Quantum energy of scalar vibrations on the body-centred cubic lattice with two types of bond at T = 1/2

The infinite body-centred cubic lattice has a site at each integer (r₁,r₂,r₃). Sites that differ by (1,0,0), (0,1,0) or (0,0,1) share a bond of type 1, and those that differ by (1,1,1) share a bond of type 2. Each site has one displacement u, with mass 1 and a pinning energy (1/2)u². Bonds have energy ½κ(u − u′)², with κ = 3 on type 1 and 1 on type 2. With ħ and Boltzmann's constant 1, bound W, the excess of the quantum over the classical mean energy per mode.

Bounds are rounded outwards (lower ones down, upper ones up), and the gaps between them come from the printed numbers.

W is the mean of g = T(y coth y − 1), y = √x, over the eigenvalues x = ω² of D, the matrix of force constants. As a sum of 2Tx/(x + ν²) over Matsubara frequencies ν, g(x) has derivatives of alternating sign. The largest absolute row sum of D is 41, so x ≤ 41, and pinning gives x ≥ 1.

Summing the squares in a row of Dᵏ gives the diagonal of D²ᵏ.
D²: 21² + 6×3² + 2×1² = 497; D⁴: 497² + 6×126² + 2×42² + 6×24² + 6×18² + 6×9² + 6×6² + 2×1² = 351897; D⁶: 12789² + 6×4446² + 2×1650² + 6×1512² + 6×1134² + 6×567² + 6×378² + 6×189² + 12×135² + 12×81² + 8×63² + 12×27² + 6×9² + 2×1² = 312376601.

For k = 0, 1, …, the moments mₖ = ⟨xᵏ⟩ begin 1, 21, 497, 12789, 351897, 10240461, 312376601, 9911203197. The means of (41 − x)xᵏ begin 20, 364, 7588, 172452, 4187316, 107482300. Those of (x − 1)xᵏ begin 20, 476, 12292, 339108, 9888564, 302136140, and with both factors 344, 7224, 164864, 4014864.

A Gauss, Radau or Lobatto rule replaces the spectrum by a few weighted nodes with the same moments up to order K, fixing none, one or both ends of x's range as nodes. The others are the roots of a polynomial that is orthogonal under the weight which vanishes at those ends. The rule integrates a Hermite interpolant of g, whose remainder has one sign, so rules with a node at 1 give lower bounds and the others upper bounds.
K = 1: Lobatto gives (1/2) g(1) + (1/2) g(41) ≈ 0.078 + 1.351, so W ≥ 1.429.
   Gauss gives g(21), so W ≤ 1.792.
K = 2: Radau gives (7/57) g(1) + (50/57) g(119/5) ≈ 0.019 + 1.701, so W ≥ 1.720.
   Radau gives (50/57) g(91/5) + (7/57) g(41) ≈ 1.4333 + 0.3318, so W ≤ 1.766.
K = 3: Lobatto gives (7/100) g(1) + (43/50) g(21) + (7/100) g(41) ≈ 0.01096 + 1.54092 + 0.18911, so W ≥ 1.740.
   Gauss, from the roots of x² − 42x + 385, gives 0.5000 g(21 − 2√14) + 0.5000 g(21 + 2√14) ≈ 0.6703 + 1.0843, so W ≤ 1.755.
K = 4: Radau, from the roots of 86x² − 4157x + 46081, gives 0.036325 g(1) + 0.64926 g(17.219) + 0.314415 g(31.1181) ≈ 0.00569 + 1.02312 + 0.71978, so W ≥ 1.7485.
   Radau, from the roots of 86x² − 3067x + 23191, gives 0.314415 g(10.8819) + 0.64926 g(24.781) + 0.036325 g(41) ≈ 0.36280 + 1.29155 + 0.09813, so W ≤ 1.7525.
K = 5: Lobatto, from the roots of 43x² − 1806x + 17318, gives 0.02453 g(1) + 0.47547 g(14.815) + 0.47547 g(27.185) + 0.02453 g(41) ≈ 0.0038 + 0.6781 + 1.0019 + 0.0663, so W ≥ 1.7501.
   Gauss, from the roots of x³ − 63x² + 1158x − 5796, gives 0.1697 g(21 − √165) + (109/165) g(21) + 0.169697 g(21 + √165) ≈ 0.15906 + 1.18365 + 0.40878, so W ≤ 1.7515.
K = 6: Radau, from the roots of 179305x³ − 12584581x² + 269911207x − 1729591241, gives 0.01553 g(1) + 0.28214457 g(11.848666) + 0.585961 g(23.1116) + 0.1163645 g(35.22510) ≈ 0.002431 + 0.345520 + 1.115697 + 0.287139, so W ≥ 1.75078.
   Radau, from the roots of 179305x³ − 10007849x² + 161688463x − 691827409, gives 0.11636 g(6.7749) + 0.585961240 g(18.8884344) + 0.282145 g(30.1513) + 0.0155297 g(41) ≈ 0.09493 + 0.98077 + 0.63359 + 0.04195, so W ≤ 1.75124.

Gaps are relative to the last row's midpoint, W ≈ 1.75, and some odd K are skipped.
K | W ≥ | W ≤ | gap/W
6 | 1.75078 | 1.75124 | 0.026%
7 | 1.75095 | 1.75112 | 0.0097%
8 | 1.751025 | 1.751081 | 0.0032%
10 | 1.7510535 | 1.7510608 | 0.00042%
12 | 1.75105712 | 1.75105806 | 5.4×10⁻⁵%
These rules and 16 exact moments took 0.07 s. The Wigner–Kirkwood series begins 7/2 − 497/90 + 203/15 − 16757/450 ≈ −25.73, with growing terms. At K = 8, knowing only x ≤ 82 gives W ≤ 1.751100, and having no ceiling W ≤ 1.751115, which multiply the gap by 1.3 and 1.6. A floor of 0 in place of 1 gives W ≥ 1.751012, which multiplies it by 1.2.

The derivatives of √x and ln x alternate too, so the K = 12 rules put the zero-point energy per mode at 2.248503 ≤ ⟨ω⟩/2 ≤ 2.248568. Applied to T ln(2 sinh y), which includes the classical T ln(ω/T), they give the whole free energy per mode, 2.24790 ≤ f ≤ 2.24804.